From density inequalities to an energy bound: Th⁷⁺

The thorium ion Th⁷⁺ has 83 electrons and a fixed nucleus, with H = Σᵢ(−½∇ᵢ² − 90/rᵢ) + W (continuum, nonrelativistic, atomic units), where W sums 1/rᵢⱼ over 3403 pairs. A state with density ρ has kinetic energy T ≥ K∫ρ^(5/3) with K = 2.235 (Lieb–Thirring, with Frank, Hundertmark, Jex and Nam's constant), and ⟨W⟩ ≥ D(ρ) − C∫ρ^(4/3) with C = 1.68 (Lieb–Oxford), where D is the Hartree energy. Use them to bound Th⁷⁺'s lowest energy E.

Bounds are rounded outwards (lower ones down, upper ones up). Gaps and percentages come from the printed numbers.

The Hartree–Fock determinant [Xe] 4f¹⁴ 5d¹⁰ 6s² 6p³ ⁴S° gives E ≤ −24349. It has T = 24350 against K∫ρ^(5/3) = 18115, and a repulsion 413 below its Hartree energy against the allowance C∫ρ^(4/3) = 906 (ρ spherically averaged). So Lieb–Thirring gives away 6235, or 26% of T, and Lieb–Oxford 493.

Without W, Lieb–Thirring gives E ≥ −1.471 × 90² × 83^(1/3) ≥ −51975, where the exact shells give −90²(2/2 + 8/8 + 18/18 + 32/32 + 23/50) ≥ −36126. To keep W, use D(ρ) ≥ ∫Vρ − D(σ), which drops D(ρ − σ) ≥ 0. Here σ is a sum of Gaussians of charges q and radii a, with the potential V = Σq erf(r/a)/r. Then E ≥ 83μ − D(σ) + ∫min[Kρ^(5/3) − Cρ^(4/3) − (90/r − V + μ)ρ], minimized over ρ at each point. With (q, a) = (2, 0.0098), (11, 0.047), (30.6, 0.15), (38.7, 0.47) and μ = −5.8, E ≥ −37033. That is still 907 below the bare shells.

Instead, apply Lieb–Thirring only to a share ε of T, just to tame the concave term, and keep the rest exact. As f(ρ) = εKρ^(5/3) − Cρ^(4/3) ≥ −C²ρ/(4εK), that costs about εT + 83C²/(4εK) = 24350ε + 26.2/ε, which suggests ε ≈ 0.033. The full bound is best at ε = 0.032, which leaves 83 electrons in h = −0.484∇² − 90/r + V − C²/(0.128K), a shift of about 9.87. Then (q, a) = (1.2, 0.0094), (5, 0.037), (15.5, 0.1), (36.1, 0.29), (24.4, 0.83) gives D(σ) ≤ 9344.37 (the unrounded sum of self-energies near 61.1, 270, 958, 1793, 286 and cross terms near 177, 209, 168, 39.8, 820, 697, 166, 2058, 510, 1130) and, per electron, the lower bounds 1s² −3623.58, 2s² −630.11, 2p⁶ −608.45, 3s² −165.13, 3p⁶ −154.75, 3d¹⁰ −135.37, 4s² −49.21, 4p⁶ −44.57, 4d¹⁰ −35.97, 4f¹⁴ −24.29, 5s² −20.11, 5p⁶ −18.39, 5d¹⁰ −15.44, 6s² −13.44, 6p³ −12.95, so E ≥ −16206.83 − 9344.37 ≥ −25552.

A better line under f is a tangent to its convex envelope g, taken at the local value of σ: f(ρ) ≥ g(σ) + g′(σ)(ρ − σ). For ε = 0.047, g = f above ρ = (C/(2εK))³ = 511, where the determinant has about 22 electrons. Now h = −0.4765∇² − 90/r + V + g′(σ), with (q, a) = (0.14, 0.0048), (1.2, 0.011), (5.1, 0.039), (14.7, 0.1), (35.8, 0.28), (25.2, 0.81). The tables give its terms at a few radii (adding V's parts as rounded), and then its filled levels beside the unscreened ones.

r | σ | V | g′(σ)
0.01 | 91200 | 14 + 96 + 144 + 165 + 144 + 35 = 598 | 254
0.03 | 11400 | 5 + 40 + 123 + 161 + 144 + 35 = 508 | 38.3
0.1 | 1260 | 1 + 12 + 51 + 124 + 138 + 35 = 361 | −3.77
0.3 | 101 | 0.5 + 4.0 + 17.0 + 49.0 + 103.9 + 33.6 = 208.0 | −6.72
1 | 1.86 | 0.1 + 1.2 + 5.1 + 14.7 + 35.8 + 23.2 = 80.1 | −6.72
3 | under 0.001 | 0.05 + 0.40 + 1.70 + 4.90 + 11.93 + 8.40 = 27.38 | −6.72

subshell | electrons | −90²/(1.906n²) | determinant's orbital energy | level ≥
1s | 2 | −4250 | −3554 | −3484.25
2s | 2 | −1062 | −622 | −612.74
2p | 6 | −1062 | −601 | −594.22
3s | 2 | −472 | −160 | −160.33
3p | 6 | −472 | −150 | −151.12
3d | 10 | −472 | −131 | −133.49
4s | 2 | −266 | −43.5 | −45.91
4p | 6 | −266 | −38.7 | −41.57
4d | 10 | −266 | −29.8 | −33.34
4f | 14 | −266 | −17.5 | −21.89
5s | 2 | −170 | −12.2 | −17.00
5p | 6 | −170 | −10.3 | −15.35
5d | 10 | −170 | −6.87 | −12.45
6s | 2 | −118 | −4.10 | −10.35
6p | 3 | −118 | −3.58 | −9.87

With D(σ) ≤ 9381.73 (the unrounded sum of self-energies near 1.63, 52.2, 266, 862, 1826, 313 and cross terms near 15.8, 20.5, 23.2, 20.2, 4.91, 170, 198, 173, 42.1, 788, 729, 179, 1997, 512, 1188) and ∫[σg′(σ) − g(σ)] ≤ 329.80, E ≥ −15603.59 − 9381.73 − 329.80 ≥ −25316. Other shares, with σ refitted, give:

ε | constant shift: E ≥ | tangent: E ≥ | gain
0.01 | −26803 | −26798 | 5
0.02 | −25740 | −25684 | 56
0.09 | −26600 | −25483 | 1117
0.2 | −30057 | −26217 | 3840

Evaluating each step in the determinant splits the gap (uncertified):

step | constant, ε = 0.032 | tangent, ε = 0.047
Lieb–Oxford | 493 | 493
Lieb–Thirring on εT | 200 | 293
replacing f by a line | 493 | 169
D(ρ − σ) | 2 | 2
the rest (orbital relaxation, mesh and rounding) | 15 | 10

The pointwise, constant and tangent bounds miss the determinant by 52%, 4.9% and 4.0% of its energy. In the last, Lieb–Oxford causes 51% of the gap. The bound −25316 closes 92% of the bare shells' gap. Onsager's smearing, which needs no share of T, gives the best bound, E ≥ −24750. The pointwise, constant and tangent bounds took 0.5, 2 and 8 seconds, but the constant one started from the σ of Onsager's bound, which took 7.